Casimir bounds for Fe₁₀Mn₄ as a 14-site fragment of the honeycomb lattice

Sites 1, 2, 3, 4, 6, 7, 9, 10, 12, 13 are Fe³⁺ (s = 5/2); sites 5, 8, 11, 14 are Mn²⁺ (s = 5/2). H = Σ J Sᵢ·Sⱼ over 14 bonds (model values, cm⁻¹):
J = 10 on 2–3, 2–6, 3–7, 6–9, 7–10, 9–10, 9–12, 10–13
J = 4 on 1–5, 4–8, 5–6, 7–8, 11–12, 13–14
Bound E₀, the lowest of its 7.8×10¹⁰ energies, by splitting H into solvable pieces.

Bounds, including those in the coupled state's steps, are rounded outwards (lower ones down, upper ones up). Gaps, the slack and its shares come from the printed numbers.

If H is a sum of pieces, E₀ is at least the sum of their lowest eigenvalues. S(A) sums the spins on the sites A, so S(A)² = Σ s(s+1) + 2Σ Sᵢ·Sⱼ. Two such spins of sizes a and b, coupled to c (written a ⊗ b → c), have S(A)·S(B) = [c(c+1) − a(a+1) − b(b+1)]/2. Images are under (1 4)(2 3)(5 8)(6 7)(9 10)(11 14)(12 13).

Minimizing each bond, E₀ ≥ −6×4×(5/2)×(5/2 + 1) − 8×10×(5/2)×(5/2 + 1) = −910. That would need S₆·S(2,5,9) = −3×8.75 = −26.25, below its minimum −21.25.

A star is a site with some of its neighbours. A linear program shares the couplings among stars:
  4 S₉·S(6,10,12) ≥ −4×(5/2)×(15/2 + 1) = −85; likewise S₁₀·S(7,9,13)
  5 S₂·S(3,6) ≥ −5×(5/2)×(5 + 1) = −75; likewise S₃·S(2,7)
  4 S₅·S(1,6) ≥ −4×(5/2)×(5 + 1) = −60; likewise S₈·S(4,7)
  5 S₆·S(2,9) ≥ −5×(5/2)×(5 + 1) = −75; likewise S₇·S(3,10)
  S₉·S(6,12) ≥ −(5/2)×(5 + 1) = −15; likewise S₁₀·S(7,13)
  S₉·S(10,12) ≥ −(5/2)×(5 + 1) = −15; likewise S₁₀·S(9,13)
  4 S₁₂·S(9,11) ≥ −4×(5/2)×(5 + 1) = −60; likewise S₁₃·S(10,14)
Pairs in several pieces get their full J: 2×5 = 10 on 2–3, 2–6; 5 + 4 + 1 = 10 on 6–9; 2×4 + 2×1 = 10 on 9–10, 9–12 (and pairs equivalent by symmetry). So E₀ ≥ −2×85 − 2×75 − 2×60 − 2×75 − 2×15 − 2×15 − 2×60 = −770.

Any state's mean energy bounds E₀ from above. A collinear state with 2, 4, 5, 7, 9, 11, 13 down satisfies every bond and gives −8×62.5 − 6×25 = −650. In a coupled state Sᵢ acts as gᵢS(A) (projection theorem), with g = 1 at first. Joining A to B adds the energy K times the product S(A)·S(B), where K = Σ J gᵢgⱼ over the bonds between them:
  Align S(4,5,11) to 15/2: g = 1/3.
  Align S(8,10,14) to 15/2: g = 1/3.
  S(8,10,14) with S₁₃, 15/2 ⊗ 5/2 → 5: product (30 − 63.75 − 8.75)/2 = −21.25, K = 10×(1/3) + 4×(1/3) = 14/3, energy −595/6; g scales by (63.75 − 21.25)/30 = 17/12 and −5/12.
  S₃ with S(8,10,13,14), 5/2 ⊗ 5 → 15/2: product (63.75 − 8.75 − 30)/2 = 12.5, K = 0, energy 0; g scales by (8.75 + 12.5)/63.75 = 1/3 and 2/3.
  S(3,8,10,13,14) with S₇, 15/2 ⊗ 5/2 → 5: product (30 − 63.75 − 8.75)/2 = −21.25, K = 10×(1/3) + 4×(17/54) + 10×(17/54) = 209/27, energy < −164.49; g scales by (63.75 − 21.25)/30 = 17/12 and −5/12.
  S₁ with S(4,5,11), 5/2 ⊗ 15/2 → 5: product (30 − 8.75 − 63.75)/2 = −21.25, K = 4×(1/3) = 4/3, energy −85/3; g scales by (8.75 − 21.25)/30 = −5/12 and 17/12.
  S(1,4,5,11) with S₉, 5 ⊗ 5/2 → 15/2: product (63.75 − 30 − 8.75)/2 = 12.5, K = 0, energy 0; g scales by (30 + 12.5)/63.75 = 2/3 and 1/3.
  S(1,4,5,9,11) with S₁₂, 15/2 ⊗ 5/2 → 5: product (30 − 63.75 − 8.75)/2 = −21.25, K = 10×(1/3) + 4×(17/54) = 124/27, energy −2635/27; g scales by (63.75 − 21.25)/30 = 17/12 and −5/12.
  S(1,4,5,9,11,12) with S₂, 5 ⊗ 5/2 → 15/2: product (63.75 − 30 − 8.75)/2 = 12.5, K = 0, energy 0; g scales by (30 + 12.5)/63.75 = 2/3 and 1/3.
  S(1,2,4,5,9,11,12) with S(3,7,8,10,13,14), 15/2 ⊗ 5 → 5/2: product (8.75 − 63.75 − 30)/2 = −42.5, K = 10×(1/3)×(17/36) + 4×(289/972)×(289/648) + 10×(17/54)×(289/648) > 3.5085, energy < −149.11; g scales by (63.75 − 42.5)/8.75 = 17/7 and −10/7.
  S(1…5,7…14) with S₆, 5/2 ⊗ 5/2 → 0: product (0 − 8.75 − 8.75)/2 = −8.75, K = 10×(17/21) + 4×(4913/6804) + 10×(289/378) > 18.629, energy < −163.00.
So E₀ ≤ −595/6 − 164.49 − 85/3 − 2635/27 − 149.11 − 163.00 < −701.69, with S = 0.

method | certified E₀ | relative gap to −731.65
14 bonds | ≥ −910.00 | 24%
+ 22 stars | ≥ −770.00 | 5.2%
+ mixtures of S(A)², S(B)², S(A)·S(B) on pairs, ≤ 6 connected sites, stars or bicliques (0.4 s) | ≥ −770.00 | 5.2%
SDP, ⟨O†O⟩ ≥ 0 for O linear in the spins (49 moments, <0.1 s) | ≥ −910.01 | 24%
SDP, O quadratic (2177 moments, 5 s) | ≥ −733.57 | 0.26%
collinear | ≤ −650.00 | 11%
coupled | ≤ −701.69 | 4.1%
matrix-product state (80 multiplets kept, S = 0, 4 s) | ≤ −731.65 | 0

Uncertified ⟨Sᵢ·Sⱼ⟩, averaged over images, in the matrix-product state (coupled state in brackets): −7.95 (−6.36) on 1–5, −7.29 (−6.69) on 2–3, −7.14 (−7.08) on 2–6, −6.17 (−6.50) on 5–6, −6.80 (−6.69) on 6–9, −6.60 (−5.97) on 9–10, −7.09 (−7.08) on 9–12, −7.41 (−6.89) on 11–12. The last split's slack, −731.65 + 770 = 38.35, divides among its pieces by how far their means in that state (from unrounded correlations) exceed their minima:
piece | mean | minimum | share with images
5 S₆·S(2,9) | −69.7 | −75 | 28%
4 S₅·S(1,6) | −56.5 | −60 | 18%
4 S₉·S(6,10,12) | −81.96 | −85 | 16%
5 S₂·S(3,6) | −72.1 | −75 | 15%
4 S₁₂·S(9,11) | −58.0 | −60 | 10%
S₉·S(10,12) | −13.7 | −15 | 7%
S₉·S(6,12) | −13.9 | −15 | 6%